Counting the levels of ClH¹⁷⁺ under −50/9 at R = 0.6

An electron in ℝ³ has H = −½Δ − 17/r_A − 1/r_B in atomic units, with A and B fixed 0.6 apart. How many states, not counting spin, lie below E = −50/9?

Intervals for energies are rounded outwards (lower ends down, upper ends up). The percentage comes from the printed numbers.

The united atom, of charge 18, has n < 27/5 there, or 1 + 4 + 9 + 16 + 25 = 55 states. The classical phase space holds 52.1. None of this is a proof.

With ξ = (r_A+r_B)/0.6, η = (r_B−r_A)/0.6 and axial angular momentum ±m, 2r_Ar_B(H + 50/9) splits into
X = −∂(ξ²−1)∂ + m²/(ξ²−1) + (ξ²−1) − 10.8ξ and Y = −∂(1−η²)∂ + m²/(1−η²) + (1−η²) − 9.6η.
Its positive prefactor keeps the number of negative directions, so each pair of eigenvalues with αᵢ + βⱼ < 0 is one level under −50/9, whose united-atom name has l = j+m and n = i+l+1. On Laguerre and Legendre series X and Y are diagonal plus squares. Dropping all squares gives αᵢ ≥ 2(2i+m+1) − m²/4 − 34.56 and βⱼ ≥ l(l+1) − 9.6. Keeping the squares among the first N and L coefficients raises these floors, and setting the other coefficients to zero gives ceilings. That brackets the number of levels at each m:
N | L | m=0 | m=1 | m=2 | m=3 | m=4 | m≥5 | states | time
0 | 0 | 0–51 | 0–36 | 0–24 | 0–15 | 0–8 | 0–3 | 0–223 | 2 ms
2 | 3 | 5–41 | 5–29 | 4–17 | 3–7 | 1–2 | 0 | 31–151 | 20 ms
3 | 5 | 10–34 | 8–20 | 6–12 | 3–5 | 1 | 0 | 46–110 | 20 ms
4 | 7 | 14–28 | 10–18 | 6–10 | 3–4 | 1 | 0 | 54–94 | 20 ms
5 | 9 | 15–25 | 10–15 | 6–8 | 3 | 1 | 0 | 55–79 | 30 ms
6 | 12 | 15–22 | 10–13 | 6–7 | 3 | 1 | 0 | 55–70 | 20 ms
8 | 16 | 15–17 | 10 | 6 | 3 | 1 | 0 | 55–57 | 30 ms
12 | 22 | 15 | 10 | 6 | 3 | 1 | 0 | 55 | 40 ms

Here are the eigenvalues, each certified to a unit in its last place, and the last β with which each α has a negative sum. All of them grow with m, so the first empty m ends the list.
m = 0: α = −24.9, −16.5, −10.6, −5.0, 2.7, 12.2, …; β = −5.4, 2.6, 8.4, 13.6, 21.1, 30.9, …. −24.9 pairs up to 21.1 (1sσ to 5gσ); −16.5 pairs up to 13.6 (2sσ to 5fσ); −10.6 pairs up to 8.4 (3sσ to 5dσ); −5.0 pairs up to 2.6 (4sσ, 5pσ); 2.7 pairs up to −5.4 (5sσ).
m = 1: α = −24.8, −16.3, −9.3, −1.9, 6.9, …; β = −0.7, 6.6, 13.2, 21.0, 30.9, …. −24.8 pairs up to 21.0 (2pπ to 5gπ); −16.3 pairs up to 13.2 (3pπ to 5fπ); −9.3 pairs up to 6.6 (4pπ, 5dπ); −1.9 pairs up to −0.7 (5pπ).
m = 2: α = −24.6, −15.7, −7.6, 0.9, …; β = 4.8, 12.5, 20.8, 30.8, …. −24.6 pairs up to 20.8 (3dδ to 5gδ); −15.7 pairs up to 12.5 (4dδ, 5fδ); −7.6 pairs up to 4.8 (5dδ).
m = 3: α = −24.3, −14.9, −5.9, …; β = 11.6, 20.5, 30.7, …. −24.3 pairs up to 20.5 (4fφ, 5gφ); −14.9 pairs up to 11.6 (5fφ).
m = 4: α = −23.9, −14.0, …; β = 20.1, 30.5, …. −23.9 pairs up to 20.1 (5gγ).
m = 5: α = −23.5, …; β = 30.3, …. No sum is negative.
That makes exactly 15 + 2×(10 + 6 + 3 + 1) = 55 states.

The last level in is 5sσ, in [−6.23, −6.22], and the first out is 6fσ, in [−4.59, −4.58]. Phase space was 5.3% too low.

At R = 1.2, X's last terms become 4(ξ²−1) − 21.6ξ, and Y's 4(1−η²) − 19.2η.
m = 0: α = −28.3, −21.2, −13.9, −3.7, 8.9, 23.6, …; β = −12.5, 0.2, 10.6, 18.0, 24.4, 33.5, …. −28.3 pairs up to 24.4 (1sσ to 5gσ); −21.2 pairs up to 18.0 (2sσ to 5fσ); −13.9 pairs up to 10.6 (3sσ to 5dσ); −3.7 pairs up to 0.2 (4sσ, 5pσ); 8.9 pairs up to −12.5 (5sσ).
m = 1: α = −28.0, −19.3, −9.8, 1.9, 15.6, …; β = −5.4, 6.3, 15.8, 24.0, 33.5, …. −28.0 pairs up to 24.0 (2pπ to 5gπ); −19.3 pairs up to 15.8 (3pπ to 5fπ); −9.8 pairs up to 6.3 (4pπ, 5dπ); 1.9 pairs up to −5.4 (5pπ).
m = 2: α = −27.1, −17.0, −5.8, 7.1, …; β = 2.2, 13.3, 23.1, 33.2, …. −27.1 pairs up to 23.1 (3dδ to 5gδ); −17.0 pairs up to 13.3 (4dδ, 5fδ); −5.8 pairs up to 2.2 (5dδ).
m = 3: α = −25.9, −14.5, −1.9, …; β = 10.7, 21.8, 32.7, …. −25.9 pairs up to 21.8 (4fφ, 5gφ); −14.5 pairs up to 10.7 (5fφ).
m = 4: α = −24.4, −11.8, …; β = 20.3, 32.1, …. −24.4 pairs up to 20.3 (5gγ).
m = 5: α = −22.7, …; β = 31.3, …. No sum is negative.
That makes exactly 15 + 2×(10 + 6 + 3 + 1) = 55 states.

At R = 2.4, X's last terms become 16(ξ²−1) − 43.2ξ, and Y's 16(1−η²) − 38.4η.
m = 0: α = −41.7, −31.6, −16.8, 1.4, 22.5, 46.1, …; β = −27.3, −6.1, 12.3, 27.2, 37.1, 44.0, …. −41.7 pairs up to 37.1 (1sσ to 5gσ); −31.6 pairs up to 27.2 (2sσ to 5fσ); −16.8 pairs up to 12.3 (3sσ to 5dσ); 1.4 pairs up to −6.1 (4sσ, 5pσ); 22.5 pairs up to −27.3 (5sσ).
m = 1: α = −38.5, −25.3, −8.6, 11.2, 33.6, …; β = −15.9, 4.0, 20.8, 33.9, 43.7, …. −38.5 pairs up to 33.9 (2pπ to 5gπ); −25.3 pairs up to 20.8 (3pπ to 5fπ); −8.6 pairs up to 4.0 (4pπ, 5dπ); 11.2 pairs up to −15.9 (5pπ).
m = 2: α = −34.6, −19.1, −0.6, 20.7, …; β = −4.1, 14.5, 30.0, 42.4, …. −34.6 pairs up to 30.0 (3dδ to 5gδ); −19.1 pairs up to 14.5 (4dδ, 5fδ); −0.6 pairs up to −4.1 (5dδ).
m = 3: α = −30.3, −12.8, 7.4, …; β = 8.1, 25.6, 40.3, …. −30.3 pairs up to 25.6 (4fφ, 5gφ); −12.8 pairs up to 8.1 (5fφ).
m = 4: α = −25.7, −6.4, …; β = 20.9, 37.6, …. −25.7 pairs up to 20.9 (5gγ).
m = 5: α = −20.8, …; β = 34.4, …. No sum is negative.
That makes exactly 15 + 2×(10 + 6 + 3 + 1) = 55 states.